A one-dimensional cluster A₂B with contact forces

The real line holds two bosons A of mass 2 and one particle B of mass 3. H = Σpᵢ²/2mᵢ + Σgᵢⱼδ(xᵢ − xⱼ) over three pairs (ħ = 1), where g(AA) = 2 and g(AB) = −3. Is A₂B stable, and where is the bottom E of its spectrum?

Decimal bounds, including those on the margin of stability, are rounded outwards (lower ones down, upper ones up). Percentages come from the printed bounds.

A pair of reduced mass μ has the cusp exp(−κ|x|), with κ = −μg: κ(AA) = −2 × 1 = −2 and κ(AB) = 3 × 6/5 = 18/5. So AB is bound at −½ × 18/5 × 3 = −27/5.

Hall–Post: the internal kinetic energy is the sum of the pairs' relative ones with weights (mᵢ + mⱼ)/7, and each weight divides that pair's energy. Dropping the AA repulsion leaves E ≥ −2 × (27/5)/(5/7) = −378/25 = −15.1200.

Barta: E is at least the least Hψ/ψ of any positive ψ. The product ψ of the three cusps cancels every δ, and decays in each gap at the rate a = Σκ of the pairs spanning it. With vᵢ = −∂ᵢ ln ψ/mᵢ, the two orderings up to reflection have
ordering | a | v | Hψ/ψ = −Σ½mv² | probability
AAB | 8/5, 36/5 | −4/5, −14/5, 12/5 | −16/25 − 196/25 − 216/25 = −428/25 | 4/13
ABA | 8/5, 8/5 | −4/5, 0, 4/5 | −16/25 − 16/25 = −32/25 | 9/13
The least value, in AAB, proves E ≥ −428/25 = −17.1200. The probabilities go as 1/Πa, halved for ABA with no separate mirror image, and averaging gives E ≤ −80/13 ≤ −6.1538.

The v need not be a gradient. Squaring ∂ᵢ + mᵢvᵢ proves E ≥ −max Σ½mv² whenever the separation speeds of two neighbours, before and after their exchange, add up to at least −2g: −4 for AA and 6 for AB. The optimum rounds to this, with v reversed and negated in mirror images.
ordering | v | Σ½mv²
AAB | −0.23, −2.23, 1.64 | 9.0602
ABA | −2.13, 0, 2.13 | 9.0738
In AAB, for instance, AA has 2 × (−2) = −4 and AB has 3.87 + 2.13 = 6 with ABA. Hence E ≥ −9.0738.

For an upper bound, let the rate in a gap depend freely on the two groups that it separates: a = 2.8 for A–AB and 6.4 for B–A₂.
ordering | probability | v | Σ½mv² | contacts Σga
AAB | 0.4667 | −1.4, −1.8, 32/15 | 12.03 | 5.6 − 19.2 = −13.6
ABA | 0.5333 | −1.4, 0, 1.4 | 3.920 | −8.4 − 8.4 = −16.8
The unrounded entries give E ≤ −7.6035, and sums of 3, 8 and 24 such functions, with identical particles told apart and then symmetrized, give −7.9202, −7.9922 and −8.0018 (0.71 s).

Against E ≤ −8.0018, relative gaps are 89% for Hall–Post, 114% for Barta and 13% for the unrounded v, whose bound is −9.0652 (7 ms). Dropping the AA repulsion lowers that to −11.271. Uncertified, the optimum's multipliers (and the trial state) give probability 0.634 (0.515) to AAB and 0.366 (0.485) to ABA, while ⟨δ⟩ is 0.29 (1.07) for AA and 3.12 (3.02) for AB.

Thresholds are −27/5 for A + AB and 0 for B + A₂. So A₂B is stable, by at least 2.6018 and at most 3.6652, against A + AB.